A one-dimensional cluster ABCD with contact forces

The real line holds one particle A of mass 5, one particle B of mass 1, one particle C of mass 2 and one particle D of mass 1. H = Σpᵢ²/2mᵢ + Σgᵢⱼδ(xᵢ − xⱼ) over six pairs (ħ = 1), where g(AB) = −4, g(AC) = −1, g(AD) = −2, g(BC) = −1, g(BD) = −4 and g(CD) = 1. Is ABCD stable, and where is the bottom E of its spectrum?

Decimal bounds, including those on the margin of stability, are rounded outwards (lower ones down, upper ones up). Percentages come from the printed bounds.

A pair of reduced mass μ has the cusp exp(−κ|x|), with κ = −μg: κ(AB) = 4 × 5/6 = 10/3, κ(AC) = 1 × 10/7 = 10/7, κ(AD) = 2 × 5/6 = 5/3, κ(BC) = 1 × 2/3 = 2/3, κ(BD) = 4 × 1/2 = 2 and κ(CD) = −1 × 2/3 = −2/3. So AB is bound at −½ × 10/3 × 4 = −20/3, AC is bound at −½ × 10/7 × 1 = −5/7, AD is bound at −½ × 5/3 × 2 = −5/3, BC is bound at −½ × 2/3 × 1 = −1/3 and BD is bound at −½ × 2 × 4 = −4.

Hall–Post: the internal kinetic energy is the sum of the pairs' relative ones with weights (mᵢ + mⱼ)/9, and each weight divides that pair's energy. Dropping the CD repulsion leaves E ≥ −(20/3)/(2/3) − (5/7)/(7/9) − (5/3)/(2/3) − (1/3)/(1/3) − 4/(2/9) = −3177/98 ≥ −32.4184.

Barta: E is at least the least Hψ/ψ of any positive ψ. The product ψ of the six cusps cancels every δ, and decays in each gap at the rate a = Σκ of the pairs spanning it. With vᵢ = −∂ᵢ ln ψ/mᵢ, the twelve orderings up to reflection have
ordering | a | v | Hψ/ψ = −Σ½mv² | probability, rounded to sum to 1
ABCD | 45/7, 121/21, 3 | −9/7, 2/3, 29/21, 3 | −226/21 | 0.0423
ABDC | 45/7, 121/21, 10/7 | −9/7, 2/3, 13/3, 5/7 | −898/63 | 0.0888
ACBD | 45/7, 5, 3 | −9/7, 5/7, 2, 3 | −78/7 | 0.0487
ACDB | 45/7, 5, 6 | −9/7, 5/7, −1, 6 | −162/7 | 0.0244
ADBC | 45/7, 128/21, 10/7 | −9/7, 1/3, 14/3, 5/7 | −982/63 | 0.0839
ADCB | 45/7, 128/21, 6 | −9/7, 1/3, 1/21, 6 | −466/21 | 0.0200
BACD | 6, 121/21, 3 | −6, 1/21, 29/21, 3 | −1538/63 | 0.0453
BADC | 6, 121/21, 10/7 | −6, 1/21, 13/3, 5/7 | −586/21 | 0.0951
BCAD | 6, 128/21, 3 | −6, −1/21, 13/21, 3 | −1478/63 | 0.0428
BDAC | 6, 5, 10/7 | −6, 1, 5/7, 5/7 | −142/7 | 0.1096
CABD | 10/7, 5, 3 | −5/7, −5/7, 2, 3 | −58/7 | 0.2192
CBAD | 10/7, 128/21, 3 | −5/7, −14/3, 13/21, 3 | −118/7 | 0.1799
The least value, in BADC, proves E ≥ −586/21 ≥ −27.9048. The probabilities go as 1/Πa, and averaging with their unrounded values gives E ≤ −16.4155.

The v need not be a gradient. Squaring ∂ᵢ + mᵢvᵢ proves E ≥ −max Σ½mv² whenever the separation speeds of two neighbours, before and after their exchange, add up to at least −2g: 8 for AB, 2 for AC, 4 for AD, 2 for BC, 8 for BD and −2 for CD. The optimum rounds to this, with v reversed and negated in mirror images.
ordering | v | Σ½mv²
ABCD | −1.69, 1.38, 1.75, 3.53 | 17.3854
ABDC | −1.49, 1.62, 4.47, 0.69 | 17.329
ACBD | −1.46, 0.41, 2.04, 4.42 | 17.3461
ACDB | −1.2, 0.65, −0.48, 5.14 | 17.3475
ADBC | −1.35, −0.37, 4.78, 1.16 | 17.3945
ADCB | −1.07, 0.59, −0.28, 5.34 | 17.3725
BACD | −4.99, −0.06, 1.48, 2.33 | 17.3639
BADC | −4.8, 0.09, 3.35, 0.5 | 17.4015
BCAD | −5.08, 0, 0.46, 2.8 | 17.3522
BDAC | −5.51, 0, 0.74, 0.89 | 17.34115
CABD | −1.1, −0.97, 2.26, 4.75 | 17.3973
CBAD | −1.12, −4.2, 0.57, 3.59 | 17.3307
In BADC, for instance, BA has 4.89 + 3.11 = 8 with ABDC, AD has 3.26 + 0.74 = 4 with BDAC and DC has −2.85 + 0.85 = −2 with BACD. Hence E ≥ −17.4015.

For an upper bound, let the rate in a gap depend freely on the two groups that it separates: a = 6.8 for A–BCD, 5.4 for B–ACD, 1.8 for C–ABD, 3.7 for D–ABC, 5.6 for AB–CD, 5.7 for AC–BD and 6.3 for AD–BC.
ordering | probability, rounded to sum to 1 | v | Σ½mv² | contacts Σga
ABCD | 0.0460 | −1.36, 1.2, 0.95, 3.7 | 13.09 | −27.2 − 5.6 + 3.7 = −29.1
ABDC | 0.0946 | −1.36, 1.2, 3.8, 0.9 | 13.37 | −27.2 − 22.4 + 1.8 = −47.8
ACBD | 0.0452 | −1.36, 0.55, 2, 3.7 | 13.77 | −6.8 − 5.7 − 14.8 = −27.3
ACDB | 0.0310 | −1.36, 0.55, 0.3, 5.4 | 19.55 | −6.8 + 5.7 − 21.6 = −22.7
ADBC | 0.0841 | −1.36, 0.5, 4.5, 0.9 | 15.68 | −13.6 − 25.2 − 1.8 = −40.6
ADCB | 0.0280 | −1.36, 0.5, 0.45, 5.4 | 19.53 | −13.6 + 6.3 − 5.4 = −12.7
BACD | 0.0580 | −5.4, −0.04, 0.95, 3.7 | 22.33 | −21.6 − 5.6 + 3.7 = −23.5
BADC | 0.1191 | −5.4, −0.04, 3.8, 0.9 | 22.61 | −21.6 − 11.2 + 1.8 = −31
BCAD | 0.0515 | −5.4, −0.45, 0.52, 3.7 | 22.30 | −5.4 − 6.3 − 7.4 = −19.1
BDAC | 0.1171 | −5.4, −0.3, 0.78, 0.9 | 16.96 | −21.6 − 11.4 − 1.8 = −34.8
CABD | 0.1708 | −0.9, −0.78, 2, 3.7 | 11.18 | −1.8 − 22.8 − 14.8 = −39.4
CBAD | 0.1546 | −0.9, −4.5, 0.52, 3.7 | 18.46 | −1.8 − 25.2 − 7.4 = −34.4
The unrounded entries give E ≤ −16.8827, and sums of 3, 8 and 24 such functions give −16.9155, −16.9998 and −17.0436 (1.2 s).

Against E ≤ −17.0436, relative gaps are 90% for Hall–Post, 64% for Barta and 1.9% for the unrounded v, whose bound is −17.3646 (30 ms). Dropping the CD repulsion lowers that to −18.527. Uncertified, the optimum's multipliers (and the trial state) give probability 0.136 (0.159) to CABD, 0.148 (0.155) to CBAD and 0.149 (0.127) to BADC, the trial state's three likeliest orderings, while ⟨δ⟩ is 3.96 (3.90) for AB, 1.68 (1.69) for AC, 2.72 (2.81) for AD, 1.56 (1.42) for BC, 2.77 (2.70) for BD and 0.88 (1.04) for CD.

The same bound on the fragments gives thresholds of at least −16.2390 for C + ABD, at least −8.8031 for D + ABC, −20/3 for AB + CD, −33/7 for AC + BD, at least −4.1048 for A + BCD, −2 for AD + BC and at least −1.9080 for B + ACD. So ABCD is stable, by at least 0.8046, or about 4.7% of |E|.